Delsarte–Yudin bounds for 77 particles on the sphere S² with the flat-topped repulsion exp(−(r/0.8)³)

N = 77 classical particles lie on the unit sphere in ℝ³, and r is the chord between two. The energy E sums exp(−(r/0.8)³) over all 2926 pairs, and E₀ is its minimum. Particles may coincide.

Bounds are rounded outwards (lower ones down, upper ones up). Gaps and the slack on the trial come from the printed bounds.

Write exp(−(r/0.8)³) as f(t), with t = x·y = 1 − r²/2. The zonal polynomials of S² are P₁ = t, P₂ = (3t² − 1)/2, P₃ = (5t³ − 3t)/2, P₄ = (35t⁴ − 30t² + 3)/8, P₅ = (63t⁵ − 70t³ + 15t)/8, … By the addition theorem, each structure factor S_k = 1 + (2/77) Σ_pairs P_k(t) is a sum of squares. For h = Σ c_k P_k,
E = 2964.5 c₀ − 38.5 h(1) + Σ_pairs (f − h) + 38.5 Σ_(k≥1) c_k S_k,
so E₀ ≥ 2964.5 c₀ − 38.5 h(1) if h ≤ f and c₁, c₂, … ≥ 0. Numerically f = 0.144 + 0.342 P₁ + 0.347 P₂ + 0.212 P₃ + 0.0626 P₄ − 0.0221 P₅ − 0.0400 P₆ − 0.0268 P₇ + … The negative P₅ term rules out h = f.

Linear programs find h, and interval arithmetic proves h ≤ f. The dual optimum (uncertified) gives a particle w partners at each contact point t, and its first negative S_k shows the least degree worth trying next.
degree | t (w) with w ≥ 0.01 | f(t) | lower bound | next S_k ≤ −0.002 (k ≤ 30) | seconds
1 | −0.013 (76) | 0.004 | 10 | S₂ = −37 | 0.05
2 | −1 (19), 0.316 (57) | 2×10⁻⁷, 0.044 | 96 | S₃ = −40 | 0.04
3 | −0.584 (37.9), 0.552 (38), 1 (0.17) | 2×10⁻⁵, 0.191, 1 | 285.4 | S₄ = −28 | 0.05
4 | −1 (6.1), −0.469 (31.3), 0.426 (32.9), 1 (5.7) | 2×10⁻⁷, 5×10⁻⁵, 0.091, 1 | 335.90 | S₇ = −2.5 | 0.07
7 | −0.994 (6.5), −0.454 (31.6), 0.438 (32.4), 1 (5.6) | 2×10⁻⁷, 6×10⁻⁵, 0.098, 1 | 336.123 | S₈ = −1.3 | 0.06
9 | −1 (6.4), −0.447 (32.1), 0.447 (32.1), 1 (5.4) | 2×10⁻⁷, 7×10⁻⁵, 0.103, 1 | 336.179 | – | 0.09

The best of 300 descents puts the particles on 12 sites, to within r = 0.02: 5 sites holding 7 and 7 sites holding 6. Between sites t runs from −1 to 0.476. Its S_k start 0.018, 0.0052, 0.018, 0.032, 0.50, 33, 0.14. Its verified energy gives 336.179 ≤ E₀ ≤ 336.962. Random positions average 422.63, so the correlation energy (the amount that the upper bound saves) is 85.67. Relative to the correlation energy, the gap is 382% at degree 1, 281% at 2, 60% at 3, 1.2% at 4, 0.98% at 7 and 0.91% at 9.

A short certificate is exactly
h = 0.12636 + 0.3057 P₁ + 0.3138 P₂ + 0.1911 P₃ + 0.0598 P₄ + 0.0032 P₇,
with h ≤ f proved on 25 subintervals. It has h(1) = 0.99996 against f(1) = 1, so E₀ ≥ 336.095. Its slack on the trial is 0.867. From unrounded values, the S_k supply 57.9% of that, including S₁ (24.3%), S₂ (7.3%), S₃ (15.7%) and S₄ (8.6%). The table shares out the rest, assigning the trial's pairs to the nearest local minimum of f − h.
t | P₁, P₂, P₃, P₄, P₇ | f | h | pairs | share of slack
−0.994 | −0.994, 0.982, −0.964, 0.941, −0.839 | 2×10⁻⁷ | −0.00003 | 246 | 1.0%
−0.455 | −0.455, −0.189, 0.447, −0.214, −0.123 | 0.00006 | 0.00006 | 1233 | 11.1%
0.438 | 0.438, −0.212, −0.447, −0.183, 0.081 | 0.09754 | 0.09754 | 1237 | 29.0%
1 | 1, 1, 1, 1, 1 | 1.00000 | 0.99996 | 210 | 1.0%

The same h gives E₀ ≥ 0.06318N² − 0.49998N for every N.
N | lower | trial's sites × occupancy | upper
75 | 317.88 | 5×7 + 5×6 + 2×5 | 319.50
76 | 326.929 | 4×7 + 8×6 | 327.868
77 | 336.095 | 5×7 + 7×6 | 336.962
78 | 345.388 | 6×7 + 6×6 | 346.223
79 | 354.807 | 7×7 + 5×6 | 355.735

Must particles come close? If all pairs have r ≥ r₀, h ≤ f is only needed there, and degree 30 gives E ≥ 336.362 for r₀ = 0.02 and E ≥ 337.338 for r₀ = 0.05. The last exceeds the upper bound, so every ground state has a pair with r < 0.05.